Sum-rule bounds on the polarizability of ScF

ScF has a bond of 1.79 Å, with z pointing from Sc to F. Ĥ is the Coulomb Hamiltonian of 8 electrons (22 more are frozen) in 8 orbitals: 8σ² 3π⁴ 9σ² of Hartree–Fock (RHF) in def2-TZVPD, and the 4 virtual combinations spanning their coupled response to an electric field along z. Its rounded integrals define a finite-basis problem, not the continuum one. Energies are in Eh, with totals counted from E(RHF) = −859.281 Eh. The Fock levels are 8σ −0.644 (92% on F), 3π −0.624 (95% on F), 9σ −0.242 (99% on Sc), v₁ 0.035, v₂ 0.307 and v₃ 0.396. Percentages are uncertified weights of orbitals on atoms and, below, of vectors in excitations i → a of the RHF determinant (only the largest are listed).

ψ is the lowest of 492 ¹A₁ states (in C₂v). An excited state n, at ω above it, has strength s = |⟨n|Z|ψ⟩|², where Z sums the electrons' coordinates. Bound α_zz = 2Σs/ω in atomic units, from the sums m_k = Σsωᵏ, which are expectation values in ψ, and a sharp floor under ω. Bounds are rounded outwards. Widths are taken from the printed bounds; other table entries, intermediate steps and diagnostics use unrounded values.

Z takes ψ into 491 excited ¹A₁ states, as 53% 9σ → v₁, 20% 3π → v₂ and 19% 8σ → v₃. The lowest (93% 9σ → v₁) has ω ≥ Δ = 0.112. Both ψ and Δ come from an untimed diagonalization, and are then verified. The sums are m₀ = 7.90468, m₁ = 2.98982, m₂ = 1.83813 and m₃ = 1.34939. Putting every ω at Δ gives Unsöld's α_zz ≤ 2m₀/Δ = 15.809/0.112 ≈ 142. The mean is a₁ = m₁/m₀ = 0.37823, so by convexity α_zz ≥ 15.809/0.37823 ≈ 41.7. With the variance b₁² = m₂/m₀ − a₁² ≈ 0.08948, the worst case is a 2×2 matrix with elements a₁, b₁ and a* that has one level at Δ. That needs a* = 0.112 + 0.08948/(0.37823 − 0.112) ≈ 0.4481, so α_zz ≤ 15.809/(0.37823 − 0.08948/0.4481) ≈ 88.6. From m₃ the true element is a₂ ≈ 0.5466, and 15.809/(0.37823 − 0.08948/0.5466) ≈ 73.6 is a lower bound again. In general the sums through m_2k fix k Lanczos steps, and α_zz = 2m₀/(a₁ − b₁²/(a₂ − b₂²/…)). As the derivatives of 1/ω alternate in sign, this is too low when cut off after a_k (Gauss), and too high when closed by the a* that puts a pole at Δ (Radau):
k | a_k | b_k | a* | α_zz ≥ | ≤ | width/middle
1 | 0.3782 | 0.2991 | 0.4481 | 41.7 | 88.6 | 72%
2 | 0.5466 | 0.3753 | 1.541 | 73.6 | 87.1 | 17%
3 | 1.979 | 0.8371 | 1.710 | 83.1 | 86.7 | 4.2%
4 | 2.893 | 1.255 | 1.443 | 84.9 | 86.5 | 1.9%
5 | 2.968 | 1.777 | 2.184 | 85.47 | 86.31 | 0.98%
6 | 3.060 | 2.117 | 5.228 | 85.87 | 86.29 | 0.49%
7 | 7.610 | 1.582 | 1.163 | 86.08 | 86.25 | 0.20%
8 | 5.530 | 2.652 | 1.722 | 86.107 | 86.200 | 0.11%
9 | 3.527 | 1.836 | 1.979 | 86.121 | 86.178 | 0.066%

The 9 steps take 2 ms. At k = 2, Gauss puts the rounded strengths 5.023 at 0.152 and 2.881 at 0.773, and Radau 4.280 at 0.112, 3.578 at 0.680 and 0.047 at 1.674. The uncertified spectrum's main lines are 4.22 at 0.113 (93% 9σ → v₁), 0.698 at 0.715 (43% 3π 9σ → v₁ v₂) and 1.92 at 0.727 (58% 8σ → v₃). Radau's pole at Δ gives 88% of its bound, and the real level 87% of α_zz. The upper side has 6.6% of the unrounded slack. The oscillator strengths sum to 2m₁ = 5.98, against 8 active electrons.

For comparison, coupled Hartree–Fock with all electrons and all of def2-TZVPD gives α_zz = 90.7 (uncertified). At a frequency ν < 0.112, 2/ω becomes 1/(ω − ν) + 1/(ω + ν). At k = 9, the ν² coefficient of α_zz lies in [5921, 5960], and α_zz(ν) in:
ν | k = 1 | k = 2 | k = 9
0.034 | [42.1, 96.6] | [77.2, 94.8] | [93.64, 93.77]
0.067 | [43.1, 132.6] | [89.7, 129.8] | [127.11, 127.70]
0.1 | [44.9, 398.4] | [124, 388] | [361, 378]

Changing Sc–F from 1.79 Å, with new orbitals:
Sc–F | Δ | m₀ | a₁ | b₁ | α_zz at k = 1 | at k = 9
1.60 Å | 0.121 | 8.477 | 0.3957 | 0.336 | [42.8, 92.4] | [90.851, 90.888]
2.00 Å | 0.100 | 7.340 | 0.3552 | 0.259 | [41.3, 86.3] | [82.734, 82.770]
2.10 Å | 0.094 | 7.123 | 0.3428 | 0.242 | [41.5, 86.3] | [81.869, 81.911]

So α_zz falls at each step from 1.60 Å to 2.10 Å.